The order of the low levels of Li₂H₂⁶⁺ (line, R = 1.25 bohr)

Two electrons move in the continuum around fixed nuclei: Li(1), H(1), Li(2) and H(2) lie on a line in that order, with spacing R, where R = 1.25. In atomic units Ĥ = h₁ + h₂ + 1/r₁₂, with h = −∇²/2 − 3/r_Li(1) − 1/r_H(1) − 3/r_Li(2) − 1/r_H(2). Energies omit the nuclear repulsion, 3·3/1.25 + 1/2.5 + 9/2.5 + 3/3.75 = 12. The point group is C∞v, of whose rotations about the z axis only multiples of 45° are used to sort the states. Levels are numbered 1¹Σ⁺, 2¹Σ⁺, … in each sector. How much of their order can be proved?

Bounds are rounded outwards (lower ones down, upper ones up). Gaps come from the printed numbers.

The states of h below −1.54 are counted by the eigenvalues above 1 of its Birman–Schwinger kernel. Expanding that in 2024 Sturmians, with a bound on the rest, shows that eigenvalue number 27 is at most 0.983, so there are only 26: 10×σ + 5×π + 2×δ + φ. Gaussian orbitals |i⟩ approximate those, and 2×σ + 2×π more allow for correlation. Bounds on their residuals prove h ≥ Σ eᵢ|i⟩⟨i| − 1.54(1 − P), where P projects on all 32. These are the main ones used below, with their radius about the centre of charge, their mean inverse distance from each kind of centre (which shows where they sit) and their e:

orbital | √⟨r²⟩ | ⟨1/r_Li(1)⟩ | ⟨1/r_H(1)⟩ | ⟨1/r_Li(2)⟩ | ⟨1/r_H(2)⟩ | e
1σ | 1.07 | 0.43 | 0.84 | 2.95 | 0.78 | −7.328
2σ | 1.59 | 2.91 | 0.86 | 0.45 | 0.28 | −6.824
3σ | 1.13 | 0.88 | 1.56 | 0.90 | 0.50 | −4.562
1π | 1.53 | 0.54 | 0.77 | 0.79 | 0.48 | −3.585
4σ | 2.1 | 0.36 | 0.52 | 0.99 | 1.31 | −3.514

Without repulsion a configuration has its bare energy, the sum of its e. A state with an electron outside P is only known to lie above −7.328 − 1.54 = −8.868, a ceiling on every bound from these orbitals. Bazley's projection restores part of the repulsion: by Cauchy–Schwarz, 1/r₁₂ is at least the operator that is (Q r₁₂ Q)⁻¹ on a set Q of configurations and 0 elsewhere, so that replacement lowers every level. Here Q holds all 1024 products, and the true Ĥ in the same space gives upper bounds (41 s). Each gap is relative to the level's distance below the one-electron ion at −7.321.

level | leading configuration (uncertified) | its bare energy | lower | upper | gap
1¹Σ⁺ | 1σ 2σ 93% | −7.328 − 6.824 = −14.152 | −13.744 | −13.722 | 0.34%
1³Σ⁺ | 1σ 2σ over 99% | −7.328 − 6.824 = −14.152 | −13.733 | −13.712 | 0.33%
2¹Σ⁺ | (1σ)² 91% | −7.328 − 7.328 = −14.656 | −13.102 | −12.907 | 3.5%
3¹Σ⁺ | (2σ)² 93% | −6.824 − 6.824 = −13.648 | −12.211 | −11.955 | 5.5%
2³Σ⁺ | 1σ 3σ 98% | −7.328 − 4.562 = −11.890 | −11.195 | −11.157 | 0.99%
4¹Σ⁺ | 1σ 3σ 95% | −7.328 − 4.562 = −11.890 | −11.074 | −10.982 | 2.5%
3³Σ⁺ | 2σ 3σ 97% | −6.824 − 4.562 = −11.386 | −10.748 | −10.707 | 1.2%
5¹Σ⁺ | 2σ 3σ 85% | −6.824 − 4.562 = −11.386 | −10.622 | −10.517 | 3.3%
1³Π | 1σ 1π 89% | −7.328 − 3.585 = −10.913 | −10.291 | −10.270 | 0.71%
1¹Π | 1σ 1π 81% | −7.328 − 3.585 = −10.913 | −10.257 | −10.229 | 0.96%
4³Σ⁺ | 1σ 4σ 92% | −7.328 − 3.514 = −10.842 | −10.155 | −10.124 | 1.1%

The same calculation puts every other level at −10.059 or above, so exactly 5·1 + 1·2 + 4·3 + 1·6 = 25 states lie lower, counting each level's spin and spatial degeneracy. The proved order is {1¹Σ⁺, 1³Σ⁺} < 2¹Σ⁺ < 3¹Σ⁺ < 2³Σ⁺ < 4¹Σ⁺ < 3³Σ⁺ < 5¹Σ⁺ < 1³Π < 1¹Π < 4³Σ⁺, with overlapping enclosures in braces. Repulsion puts 1³Σ⁺ below 2¹Σ⁺, although 1σ 2σ starts 0.504 above (1σ)².

Separate Temple–Lehmann bounds with correlated Gaussians narrow 1¹Σ⁺ to [−13.722826, −13.722595], 1³Σ⁺ to [−13.7130051, −13.7129721] and 1³Π to [−10.27645, −10.27262]. That sharpens the order to 1¹Σ⁺ < 1³Σ⁺ < 2¹Σ⁺ < 3¹Σ⁺ < 2³Σ⁺ < 4¹Σ⁺ < 3³Σ⁺ < 5¹Σ⁺ < 1³Π < 1¹Π < 4³Σ⁺.

Where one configuration makes up at least half of both a triplet and a singlet of the same symmetry, the best of these enclosures test Hund's rule. The means are those of the pure configuration in each spin:

configuration | levels | ⟨r₁₂⟩ | ⟨1/r₁₂⟩ | singlet − triplet | lower level
1σ 2σ | 1³Σ⁺, 1¹Σ⁺ | 2.47, 2.40 | 0.425, 0.482 | [−0.0098539, −0.0095899] | singlet
1σ 3σ | 2³Σ⁺, 4¹Σ⁺ | 1.58, 1.45 | 0.742, 0.936 | [0.083, 0.213] | triplet
2σ 3σ | 3³Σ⁺, 5¹Σ⁺ | 1.73, 1.58 | 0.691, 0.900 | [0.085, 0.231] | triplet
1σ 1π | 1³Π, 1¹Π | 1.69, 1.60 | 0.710, 0.824 | [0.01562, 0.04745] | triplet